Quantum Max Cut on the Frucht graph, with weights

On 12 qubits, hᵢⱼ = (1 − SWAPᵢⱼ)/2 projects on a singlet. Bound the top eigenvalue λ of Σ w hᵢⱼ over the 18 edges:
w = 3 on 2–3, 2–8, 11–12
w = 2 on 3–4, 5–10, 6–7, 6–11, 7–11, 9–10
w = 1 on 1–2, 1–7, 1–8, 3–9, 4–5, 4–10, 5–6, 8–12, 9–12

Bounds are rounded outwards (lower ones down, upper ones up). Percentages come from the printed bounds, and the share of λ that the matching achieves is rounded down.

Any state's score bounds λ from below. A maximum cut, {1,3,6,8,10,12} | {2,4,5,7,9,11}, misses 1–8, 4–5, 7–11, 8–12, and scores 25/2 as a product state. Singlets on the matching 2–8, 3–4, 5–10, 6–7, 11–12 leave 1/4 on the other edges, and score 12 + 18/4 = 16.5.

From above, a star of d edges has Σh ≤ (d+1)/2, so the positive parts of 2⟨h⟩ − 1 form a fractional matching. Its dual, yᵢ + yⱼ ≥ w with y = 2 on {2,10,12} and 1 on {3,4,6,7,8,11} (0 elsewhere), gives λ ≤ (30 + 12)/2 = 21.

Squares of Hermitian operators are nonnegative, and expand by h² = h and {hᵢⱼ, hᵢₖ} = (hᵢⱼ + hᵢₖ − hⱼₖ)/2.
  (4 − 2h₂,₃ − 3h₂,₈)² = 16 − 9h₂,₃ − 12h₂,₈ − 3h₃,₈, weight 17
  (4 − 2h₂,₃ − 3h₃,₄ − h₃,₉)² = 16 − 8h₂,₃ − 10.5h₃,₄ − 4.5h₃,₉ − 3h₂,₄ − h₂,₉ − 1.5h₄,₉, weight 9
  (9 − 4h₂,₃ − 6h₃,₄ − 3h₃,₉)² = 81 − 38h₂,₃ − 51h₃,₄ − 30h₃,₉ − 12h₂,₄ − 6h₂,₉ − 9h₄,₉, weight 2
  (2 − (h₄,₅ + h₅,₆ + h₅,₁₀))² = 4 − 2(h₄,₅ + h₅,₆ + h₅,₁₀) − 0.5(h₄,₆ + h₄,₁₀ + h₆,₁₀), weight 44
  (2 − (h₅,₆ + h₆,₇ + h₆,₁₁))² = 4 − 2(h₅,₆ + h₆,₇ + h₆,₁₁) − 0.5(h₅,₇ + h₅,₁₁ + h₇,₁₁), weight 7
  (4 − 3h₁,₇ − 2h₆,₇ − h₇,₁₁)² = 16 − 10.5h₁,₇ − 8h₆,₇ − 4.5h₇,₁₁ − 3h₁,₆ − 1.5h₁,₁₁ − h₆,₁₁, weight 9
  (7 − 2h₄,₁₀ − 3h₅,₁₀ − 5h₉,₁₀)² = 49 − 16h₄,₁₀ − 22.5h₅,₁₀ − 32.5h₉,₁₀ − 3h₄,₅ − 5h₄,₉ − 7.5h₅,₉, weight 5
  (6 − 3h₆,₁₁ − 2h₇,₁₁ − 4h₁₁,₁₂)² = 36 − 18h₆,₁₁ − 13h₇,₁₁ − 22h₁₁,₁₂ − 3h₆,₇ − 6h₆,₁₂ − 4h₇,₁₂, weight 4
  (10 − 3(h₈,₁₂ + h₉,₁₂) − 8h₁₁,₁₂)² = 100 − 34.5(h₈,₁₂ + h₉,₁₂) − 72h₁₁,₁₂ − 4.5h₈,₉ − 12(h₈,₁₁ + h₉,₁₁), weight 3
  (3 − 2(h₁,₂ + h₁,₈ + h₂,₈))² = 9 − 6(h₁,₂ + h₁,₈ + h₂,₈), weight 17
  (3 − 2(h₆,₇ + h₆,₁₁ + h₇,₁₁))² = 9 − 6(h₆,₇ + h₆,₁₁ + h₇,₁₁), weight 18
The weighted sum is ≥ 0, with constant 17×16 + 9×16 + 2×81 + 44×4 + 7×4 + 9×16 + 5×49 + 4×36 + 3×100 + 17×9 + 18×9 = 1930. Dropping non-edges, each coefficient of −h should reach 102w:
  1–2: 17×6 = 102
  1–7: 9×10.5 = 94.5, short by 7.5
  1–8: 17×6 = 102
  2–3: 17×9 + 9×8 + 2×38 = 301, short by 5
  2–8: 17×12 + 17×6 = 306
  3–4: 9×10.5 + 2×51 = 196.5, short by 7.5
  3–9: 9×4.5 + 2×30 = 100.5, short by 1.5
  4–5: 44×2 + 5×3 = 103
  4–10: 44×0.5 + 5×16 = 102
  5–6: 44×2 + 7×2 = 102
  5–10: 44×2 + 5×22.5 = 200.5, short by 3.5
  6–7: 7×2 + 9×8 + 4×3 + 18×6 = 206
  6–11: 7×2 + 9×1 + 4×18 + 18×6 = 203, short by 1
  7–11: 7×0.5 + 9×4.5 + 4×13 + 18×6 = 204
  8–12: 3×34.5 = 103.5
  9–10: 5×32.5 = 162.5, short by 41.5
  9–12: 3×34.5 = 103.5
  11–12: 4×22 + 3×72 = 304, short by 2
Since h ≤ 1, λ ≤ (1930 + 69.5)/102 < 19.6030.

Diagonalization certifies 18.2375 ≤ λ ≤ 18.2376. Measured from the lower end, the stars are 15% off and these squares 7.5%. At level k of a hierarchy, a semidefinite program finds the best sum of squares of degree-k polynomials in Paulis or swaps:
  Pauli level 1 (66 moments): λ ≤ 24.0589, 32% off
  swap level 1 (1551 moments, 1 s): λ ≤ 18.5006, 1.4% off
  Pauli level 2 (1551 moments, 2 s): λ ≤ 18.2791, 0.23% off

Uncertified ⟨h⟩ at swap level 1 (in brackets, the top eigenstate): 0.23 (0.24) on 1–2, 0.81 (0.83) on 1–7, 0.40 (0.30) on 1–8, 0.61 (0.57) on 2–3, 0.83 (0.88) on 2–8, 0.81 (0.86) on 3–4, 0.40 (0.37) on 3–9, 0.43 (0.32) on 4–5, 0.36 (0.36) on 4–10, 0.75 (0.71) on 5–6, 0.58 (0.59) on 5–10, 0.58 (0.61) on 6–7, 0.47 (0.42) on 6–11, 0.38 (0.29) on 7–11, 0.42 (0.33) on 8–12, 0.83 (0.84) on 9–10, 0.48 (0.40) on 9–12, 0.86 (0.93) on 11–12. The relaxation puts 17.539 on the 55 pairs within {2…12}, where a total spin ≥ 1/2 allows (11 − 1)(11 + 3)/8 = 17.5. That constraint alone gives 18.4980, closing 1% of the gap.

By the printed squares alone, the matching achieves 16.5/19.6030 ≥ 84.1% of λ.